Two qubits with XX coupling, and one mode with transverse coupling

With Pauli matrices X, Y, Z and an untruncated oscillator a, in units of a's quantum,
H = 1.5(Z₁ + Z₂) − 0.25X₁X₂ + a†a + 0.6(X₁ + X₂)(a + a†).
Bound the ground energy E from below, by sums of squares and by constraints on the ground state's moments.

Bounds are rounded outwards (lower ones down, upper ones up). Gaps and percentages come from the printed numbers, unless stated otherwise.

H is real and commutes with Z₁Z₂(−1)^(a†a) and the relabelling (2 → 1, 1 → 2). A Ritz state with up to 10 quanta gives E ≤ −3.28962008, which is S ≈ 0.279 below the uncoupled level at −3.0104. Dropping the square A†A with A = 0.6(X₁ + X₂) + a leaves −0.72 + 1.5(Z₁ + Z₂) − 0.97X₁X₂, so E ≥ −3.8730, a gap of 2.1 S.

Any other squares A†A may be dropped too, if what remains acts on the qubits alone. Letting A combine a, a† and qubit operators of the same symmetry gives −3.3197, closing 95% of that gap. Further terms in A, the best pair first, with the runners-up in brackets:
X₁X₂a and X₁X₂a†: −3.2910, 99.8% closed (in their place, the pair with Z₁Z₂a would reach about −3.2959 and that with Y₁Y₂a −3.2991).

Pruned and rounded, such a certificate is H = R + Σ Qᵢⱼvᵢ†vⱼ, with Q positive semidefinite and given by its lower triangle:
v = (X₁ + X₂, i(Y₁ + Y₂), X₁Z₂ + Z₁X₂, a, a†, X₁X₂a, X₁X₂a†),
Q = [0.417; −0.178, 0.164; 0.178, 0, 0.164; 0.244, −0.114, 0.049, 0.391; 0.056, −0.114, −0.049, 0, 0.109; 0.244, −0.049, 0.114, 0.068, 0, 0.391; 0.056, 0.049, 0.114, 0, −0.068, 0, 0.109].
Expanding reproduces H's terms with oscillators, here up to adjoints and relabelling:
X₁a: 0.244 + 0.056 + 0.244 + 0.056 = 0.6
a†a: 0.391 + 0.109 + 0.391 + 0.109 = 1
iY₁a: 0.114 − 0.114 + 0.114 − 0.114 = 0
X₁Z₂a: 0.049 − 0.049 + 0.049 − 0.049 = 0
X₁X₂a†a: 2·0.068 − 2·0.068 = 0
What remains is R = −1.708 + 0.788(Z₁ + Z₂) − 0.948X₁X₂ − 0.656Y₁Y₂, whose lowest eigenvalue gives E ≥ −3.312. This short version closes 96% of the first gap.

Allowing every A that is linear in the oscillator is the same as minimizing ⟨H⟩ over moments of degree 2 with all ⟨A†A⟩ ≥ 0, and gives −3.28974. An eigenstate also has ⟨[H, O]⟩ = 0, which that optimum violates. For example, with shares from unrounded bounds:
[H, X₁a] = −0.6 − 0.6X₁X₂ − X₁a + 3iY₁a has the mean 9.4e-4. Imposed alone, it closes under 1% of what is left.
[H, X₁X₂a²] = −1.2(X₁a + X₂a) − 2X₁X₂a² + 3i(X₁Y₂a² + Y₁X₂a²) has the mean 0.0020. Imposed alone, it closes under 1% of what is left.
[H, iY₁Z₂a] = 0.6(Y₁Y₂ − Z₁Z₂) + 3X₁Z₂a − iY₁Z₂a + 1.2(Y₁Y₂a² + Y₁Y₂a†a − Z₁Z₂a² − Z₁Z₂a†a) has the mean 9.5e-4. Imposed alone, it closes under 1% of what is left.
A ground state has ⟨O†[H, O]⟩ ≥ 0 as well, since O cannot lower its energy. One case limits the fourth moment:
O = a²: ⟨1.2(X₁a†²a + X₂a†²a) + 2a†²a²⟩ ≤ 0.

In the table O runs over the products whose commutator fits the degree, and ⟨Oᵢ†[H, Oⱼ]⟩ is a positive matrix.
constraints | moments | lower bound | gap/S | time
degree 2: squares | 19 | −3.28974 | 4.3e-4 | 8 ms
and [H, O] | 19 | −3.289667 | 1.7e-4 | 9 ms
and O†[H, O] | 19 | −3.289667 | 1.7e-4 | 20 ms
degree 4: squares alone | 44 | −3.28974 | 4.3e-4 | 20 ms
and O†[H, O] for O = a² | 44 | −3.289635 | 5.3e-5 | 20 ms
and [H, O] | 44 | −3.2896275 | 2.7e-5 | 20 ms
and O†[H, O] | 44 | −3.28962034* | 9.3e-7 | 60 ms
*Proved, but the solver was too inaccurate to tell whether these constraints give more.
Squares of degree 4 alone gain nothing, as their quartic terms cannot cancel. The solver's residuals are bounded with the ground state's ‖aᵏψ‖ ≤ 1.2ᵏ, which follows from taking those powers for O. Maximizing ⟨H⟩ under the last row's constraints gives E ≤ −3.2896197 with no trial state.

With ⟨H⟩ held below the Ritz bound, the sixth row encloses these moments of the equal mixture of ground states:
moment | first row's optimum (uncertified) | proved
⟨Z₁⟩ | −0.887 | [−0.8869, −0.8868]
⟨X₁X₂⟩ | 0.262 | [0.2618, 0.2619]
⟨X₁a⟩ | −0.326 | [−0.3253, −0.3251]
⟨a²⟩ | 0.391 | [0.3901, 0.3903]
⟨a†a⟩ | 0.217 | [0.2168, 0.2170]